A ring of 16 squares around 1/10 of a flux quantum

· · · A ·
B C D E ·
F G ○ H ·
I J ○ K L
M N O P ·

A flux f = 1/10 threads the hole ○, and the lettered unit squares are field-free, with Neumann walls. Bound the lowest eigenvalue λ₁ of the continuum magnetic Laplacian.

Bounds, including those on the difference between two levels, are rounded outwards (lower ones down, upper ones up). Gaps and that difference come from the printed bounds.

For an upper bound, let ψ have constant modulus, and let its phase change only across the strips from the hole to the outside: D, H and O of length 1; FG, IJ and KL of length 2. They add like resistors, to Σ1/length = 9/2, so λ₁ ≤ (π/5)²/(16×9/2) ≤ 0.00549.

From below, split ψ into its means on the squares and a remainder, which costs at least π². That gives 1/λ₁ ≤ 1/a + 1/π², where a is the lowest level of the squares' graph Laplacian, with the phase π/5 on NO. Less 0.00277, that matrix has these Gaussian pivots:

square | neighbours | diagonal | pivot
A | E | 0.99723 | 0.997
B | C F | 1.99723 | 1.997
C | B D G | 2.99723 | 2.497
D | C E | 1.99723 | 1.597
E | A D H | 2.99723 | 1.368
F | B G I | 2.99723 | 2.359
G | C F J | 2.99723 | 1.762
H | E K | 1.99723 | 1.232
I | F J M | 2.99723 | 2.398
J | G I N | 2.99723 | 1.691
K | H L P | 2.99723 | 2.168
L | K | 0.99723 | 0.536
M | I N | 1.99723 | 1.395
N | J M O | 2.99723 | 1.126
O | N P | 1.99723 | 1.109
P | K O | 1.99723 | 0.00015

All 16 are positive, so a > 0.00277 and λ₁ ≥ 0.00276. On Crouzeix–Raviart triangles of diameter h:

h | edges | Liu's bound | linear Ritz | gap/Ritz | time
1 | 109 | 0.00304 | 0.00386 | 21% | 10 ms
1/2 | 410 | 0.00325 | 0.00358 | 9.2% | 30 ms
1/4 | 1588 | 0.00334 | 0.00347 | 3.7% | 60 ms
1/8 | 6248 | 0.003377 | 0.003429 | 1.5% | 0.3 s

Given Liu's bound on a higher level, Lehmann–Goerisch with quartic elements encloses two.

f | graph bound | given | λ₁ | λ₂ | strips' bound
1/12 | 0.00192 | λ₃ ≥ 0.39 | 0.002364 to 0.002365 | 0.2518 to 0.2520 | π²/2592 ≤ 0.00381
1/10 | 0.00276 | λ₃ ≥ 0.396 | 0.003402 to 0.003403 | 0.2462 to 0.2463 | π²/1800 ≤ 0.00549
1/6 | 0.00767 | λ₃ ≥ 0.423 | 0.009412 to 0.009414 | 0.2202 to 0.2203 | π²/648 ≤ 0.0153
1/4 | 0.0170 | λ₃ ≥ 0.459 | 0.02098 to 0.02099 | 0.1850 to 0.1851 | π²/288 ≤ 0.0343
1/3 | 0.0297 | λ₃ ≥ 0.492 | 0.03667 to 0.03668 | 0.1511 to 0.1512 | π²/162 ≤ 0.0610
5/12 | 0.0445 | λ₃ ≥ 0.516 | 0.05510 to 0.05511 | 0.1214 to 0.1215 | 25π²/2592 ≤ 0.0952
1/2 | 0.0544 | λ₃ ≥ 0.525 | 0.06743 to 0.06745 | 0.1052 to 0.1053 | π²/72 ≤ 0.138

At f = 1/2 they avoid crossing by 0.0377 to 0.0379, and the lower quartic state has these probabilities, in percent and uncertified:

   ·    ·    ·  3.8    ·
10.9  9.3  5.7  3.0    ·
11.1 10.2    ○  0.7    ·
10.8  9.8    ○  0.2  0.1
10.3  8.3  4.3  1.5    ·